Stretching zero-point energy of (Z)-pent-3-en-1-yne

Consider the 6 bonds to hydrogen of (Z)-pent-3-en-1-yne (SMILES C#C/C=C\C), leaving out all other motion: 1 is C–H (1.074 Å, a = 1.87 Å⁻¹); 2 is C–H (1.096 Å, a = 1.93 Å⁻¹); 3 is C–H (1.096 Å, a = 1.92 Å⁻¹); 4 is C–H (1.099 Å, a = 1.92 Å⁻¹); 5 and 6 are C–H (1.104 Å, a = 1.95 Å⁻¹). With Δrᵢ a bond's extension and aᵢ its Morse parameter, let xᵢ = aᵢΔrᵢ ∈ ℝ, pᵢ = −i∂/∂xᵢ and yᵢ = 1 − exp(−xᵢ). Wilson's kinetic matrix and B3LYP/def2-SVP force constants, rounded and without couplings under 0.4%, give symmetric matrices g and f. In cm⁻¹, H = p·gp + y·fy, with

p·gp = 63.4p₁² + 67.5p₂² + 66.8(p₃² + p₄²) + 68.9(p₅² + p₆²) − 3.3(p₄p₅ + p₄p₆) − 3p₅p₆,
y·fy = 46400y₁² + 37000y₂² + 37400y₃² + 36700y₄² + 34200(y₅² + y₆²) + 540y₅y₆.

Bound its lowest eigenvalue E. All claims are about this model, not about experiment.

Bounds, including any figure marked "at least", are rounded outwards (lower ones down, upper ones up); within lower bounds, ε and d·η/2 are rounded up, and the bonds' energies down. The percentages below come from the printed numbers.

Uncoupled, each bond would be a Morse oscillator with energy √(gᵢᵢfᵢᵢ) − gᵢᵢ/4, in all 1699.3060 + 1563.4731 + 1563.9075 + 1549.0458 + 2·1517.8255 = 9411.3834. Since |2gᵢⱼpᵢpⱼ| ≤ ε(gᵢᵢpᵢ² + gⱼⱼpⱼ²) for ε = |gᵢⱼ|/√(gᵢᵢgⱼⱼ), and likewise for f, paying for the cross terms leaves the shares (1, 1, 1, 0.95, 0.953, 0.953) of the gᵢᵢ and (1, 1, 1, 1, 0.992, 0.992) of the fᵢᵢ. So E ≥ 1699.3 + 1563.47 + 1563.9 + 1510.23 + 2·1476.12 = 9289.14, and with one quantum in bond 5 the next level is at least 12142.89.

Completing a square with any vector field F(x) gives p·gp ≥ div F − F·g⁻¹F. Take F = N(y − η) for a matrix N with diagonal d, so that div F = Σdᵢ(1 − yᵢ), and put η = f⁻¹d/2. What remains is a quadratic form, and

E ≥ tr N − d·η/2 whenever f − Nᵀg⁻¹N ⪰ 0.

For N = diag(1715.1, 1580.3, 1580.6, 1527.5, 1505, 1505) that matrix has the pivots 3.03, 2.25, 0.354, 1730, 878, 0.863, and E ≥ 9413.5 − 98.18. The choice N = √(gf) makes the matrix vanish. Its trace is half the sum of the harmonic frequencies 3021.6, 3091.1, 3157.4, 3160.7, 3161.2, 3430.3, which before their rounding is at least 9511.1533. It has d = (1715.16, 1580.35, 1580.61, 1565.52, 1534.76, 1534.76) and η = (0.0185, 0.0214, 0.0211, 0.0213, 0.0223, 0.0223), whose unrounded values give d·η/2 ≤ 100.2875.

From above, take the product of exp(−bᵢ(1 − mᵢ)xᵢ + bᵢyᵢ), with b = (27.05, 23.41, 23.66, 23.44, 22.28, 22.28) and means ⟨y⟩ = m = (0.0185, 0.0214, 0.0211, 0.0213, 0.0223, 0.0223). Its energy is 4655.451 (kinetic) + 4655.793 (variances) + 100.409 (m·fm). Ritz's method multiplies it by polynomials in y. Each distance below is to the best opposite bound, 9410.871864 or 9410.871866, relative to the anharmonic correction 100.2875.

method | bound | distance | time
N diagonal | ≥ 9315.32 | 95% | 20 ms
N on bonds that meet (12 entries) | ≥ 9410.8658 | 0.0060% | 20 ms
N full (36 entries) | ≥ 9410.8658 | 0.0060% | 5 ms
degree 0 (1 function) | ≤ 9411.66 | 0.79% | 40 ms
degree 2 (28 functions) | ≤ 9410.884 | 0.012% | 40 ms
degree 4 (210 functions) | ≤ 9410.871884 | 2.0×10⁻⁵% | 70 ms
degree 6 (924 functions) | ≤ 9410.871866 | 2.0×10⁻⁶% | 90 ms

Temple's inequality, with the variance 0.001203 at degree 6 and the next level's bound 12142.89, gives E ≥ 9410.871864. That beats the full N. So 9410.871864 ≤ E ≤ 9410.871866 for (Z)-pent-3-en-1-yne, and the uncoupled value is too high by at least 0.51.

Forcing some entries of N to zero, and maximizing its trace again, shows what the 5 kinds of pair with the largest |NᵢⱼNⱼᵢ| are worth; the loss is the fall in the lower bound. Couplings are relative to the geometric mean of the diagonal, and the correlation of the y's is the Ritz state's.

pairs | bonds | in g | in f | correlation | loss
(4,5) (4,6) | C–H, C–H | −0.024 | 0 | −0.012 | 53
(5,6) | C–H, C–H | −0.022 | 0.008 | −0.015 | 21
(1,2) | C–H, C–H | 0 | 0 | 0.000 | <0.3
(1,3) | C–H, C–H | 0 | 0 | 0.000 | <0.3
(1,4) | C–H, C–H | 0 | 0 | 0.000 | <0.3

For other masses, recalculate the full N, and the Ritz value at degree 6 with b and m adapted to the new g. A deuteron on bond 1 makes g₁₁ = 34.18 and 8962.3607 ≤ E ≤ 8962.3668. A deuteron on bond 2 makes g₂₂ = 36.37 and 8998.3391 ≤ E ≤ 8998.3451. A deuteron on bond 3 makes g₃₃ = 35.99 and 8998.1445 ≤ E ≤ 8998.1505. A deuteron on bond 4 makes g₄₄ = 35.99 and 9001.8322 ≤ E ≤ 9001.8395. A deuteron on bond 5 makes g₅₅ = 37.12 and 9010.1575 ≤ E ≤ 9010.1645. In this model deuterium therefore prefers bond 1 (C–H), by at least 35 cm⁻¹.

Gaps and ratios use the printed bounds unless stated. Intermediate decimals and uncertified values are each rounded from full precision. The final lower bound is from Temple's inequality.